²¹F in the d5/2–s1/2–d3/2 shell model with a Gaussian force, spin 5/2

²¹F is modelled as one proton and four neutrons outside an inert ¹⁶O core, in the finite basis of the orbits 0d5/2, 1s1/2 and 0d3/2 at ε = 0, 0.9 and 5.1 MeV. They interact only through the force v exp(−r₁₂²/b²), for oscillator orbitals of length b, with v = −36, −24, 12 and 60 MeV in triplet-even, singlet-even, triplet-odd and singlet-odd states. Bound E, the lowest of the 177 levels with spin I = 5/2.

Bounds are rounded outwards (lower ones down, upper ones up). Gaps come from the printed numbers, and each set of other percentages is rounded to sum to 100%, counting any unlisted rest.

Diagonal elements of the interaction V, in MeV:
d5/2–d5/2, J = 0…5: −1.64, 0.65, −0.30, −0.67, −0.03, −2.82
d5/2–s1/2, J = 2, 3: 0.56, −2.78 (T = 0) and −0.89, 0.56 (T = 1)
d5/2–d3/2, J = 1…4: −3.46, −2.22, −0.22, −2.82 (T = 0) and 0.86, 0.18, 0.43, −1.42 (T = 1)
s1/2–s1/2, J = 0, 1: −1.95, −2.93
s1/2–d3/2, J = 1, 2: −2.78, −0.56 (T = 0) and 0.56, −0.41 (T = 1)
d3/2–d3/2, J = 0…3: −0.81, −0.10, −0.09, −2.02
Between J = 0 pairs in d5/2, s1/2, d3/2, V ≈ [−1.64, −0.64, −2.04; −0.64, −1.95, −0.52; −2.04, −0.52, −0.81].

Average over all determinants of protons (d5/2)¹, neutrons (d5/2)⁴. Pair counts times means of the unrounded V, isospin 0 then 1, are (7/3)·(−1.608) + (23/3)·(−0.229) for d5/2–d5/2. With Σε = 0, this centroid, taken without regard to spin, is −5.51.

H is the sum over 10 pairs of V + (ε₁ + ε₂)/4, whose lowest eigenvalues, with their (J, T), are at least −4.693 (1, 0), −3.506 (3, 0), −3.027 (0, 1) and −2.823 (5, 0). So E ≥ 10·(−4.693) ≥ −46.93. By Sasaki's bound one pair state holds at most (5 − 1)/2 = 2 pairs, so filling the multiplets gives E ≥ 6·(−4.693) + 4·(−3.506) ≥ −42.19.

Minimizing ⟨H⟩ over two-body density matrices that obey necessary conditions gives a lower bound. Coupled to good angular momentum, the matrix has 63 entries, with ⟨I²⟩ = 35/4 (which fixes the spin only on average) and ⟨T²⟩ ≥ 15/4. D, Q and G require ⟨O†O⟩ ≥ 0 for O = aa, a†a† and a†a, and T1 and T2 require ⟨O†O + OO†⟩ ≥ 0 for a†a†a† and a†a†a, in blocks labelled by the rank and isospin of O. Where a row's optimum clearly violates a block not yet imposed, one is named. The last row gives up isospin averaging, to fix exactly Z = 1 valence proton.
conditions | blocks, largest size | E ≥ | gap | violated eigenvalue | time
D | 10, 5 | −26.91 | 314% | G(1, 0): −1.4 | 40 ms
DQ | 20, 5 | −26.91 | 314% | G(1, 0): −1.4 | 60 ms
DG | 22, 8 | −16.52 | 113% | T2(5/2, 1/2): −0.12 | 0.1 s
DQG | 32, 8 | −16.52 | 113% | T2(5/2, 1/2): −0.12 | 0.1 s
+T1 | 45, 22 | −16.52 | 113% | T2(5/2, 1/2): −0.12 | 0.2 s
+T2 | 60, 66 | −14.96 | 83% | – | 0.8 s
+sharp Z | 64, 130 | −11.37 | 13% | – | 22 s
From above, diagonalization (579 states, 40 ms) gives −10.68. So −11.37 ≤ E ≤ −10.68 MeV, with the lower bound from the +sharp Z row, whose own certificate isn't printed. Gaps to that upper bound are shares of 5.17 MeV, the trial state's gain below the centroid.

In the trial state, the DQG certificate's squares make up its gap of 5.84 MeV (D 60%, G 40%). Of its 12 G blocks, these matter most. Listed, from unrounded values, are the lowest eigenvalue at the DQ optimum, the MeV lost if the block is dropped, its squares' value in the trial state, and the main transitions in its leading square.
block | eigenvalue | loss | value | transitions
(1, 0) | −1.42 | 2.7 | 0.75 | 59% d3/2→d5/2, 13% s1/2→s1/2, 13% d3/2→d3/2
(3, 0) | −0.52 | 1.0 | 0.78 | 63% d5/2→d5/2, 15% s1/2→d5/2, 13% d5/2→s1/2
(2, 0) | −0.52 | 0.29 | 0.45 | 70% d3/2→s1/2, 12% d3/2→d5/2, 7% s1/2→d5/2
(2, 1) | −0.02 | 0.086 | 0.34 | 52% d3/2→s1/2, 21% d3/2→d5/2, 17% s1/2→d5/2

The orbits' occupations (uncertified), and the number of pairs in the fullest J = 0 isotriplet:
optimum | d5/2 | s1/2 | d3/2 | pairs
DQ | 2.59 | 1.90 | 0.51 | 6.91
DQG | 3.41 | 1.02 | 0.57 | 0.61
+T1 | 3.41 | 1.02 | 0.57 | 0.61
+T2 | 3.26 | 1.29 | 0.46 | 1.15
diagonalization | 3.95 | 0.77 | 0.27 | 1.25

The lowest level of each of these spins, with the same H, has these two lower bounds and upper bound:
I | DQG | +T2, proton number fixed exactly | E ≤
1/2 | −16.80 | −11.26 | −10.69
3/2 | −16.76 | −11.39 | −9.46
5/2 | −16.52 | −11.37 | −10.68
7/2 | −15.99 | −11.15 | −9.06
9/2 | −15.25 | −10.72 | −9.78
11/2 | −14.30 | −10.08 | −8.30
13/2 | −13.05 | −9.09 | −8.73
These figures can't order I = 3/2, 5/2, 7/2 or 9/2 against I = 1/2. Above the I = 1/2 level, I = 13/2 lies at 1.60 to 2.53 and I = 11/2 lies at 0.61 to 2.96 MeV.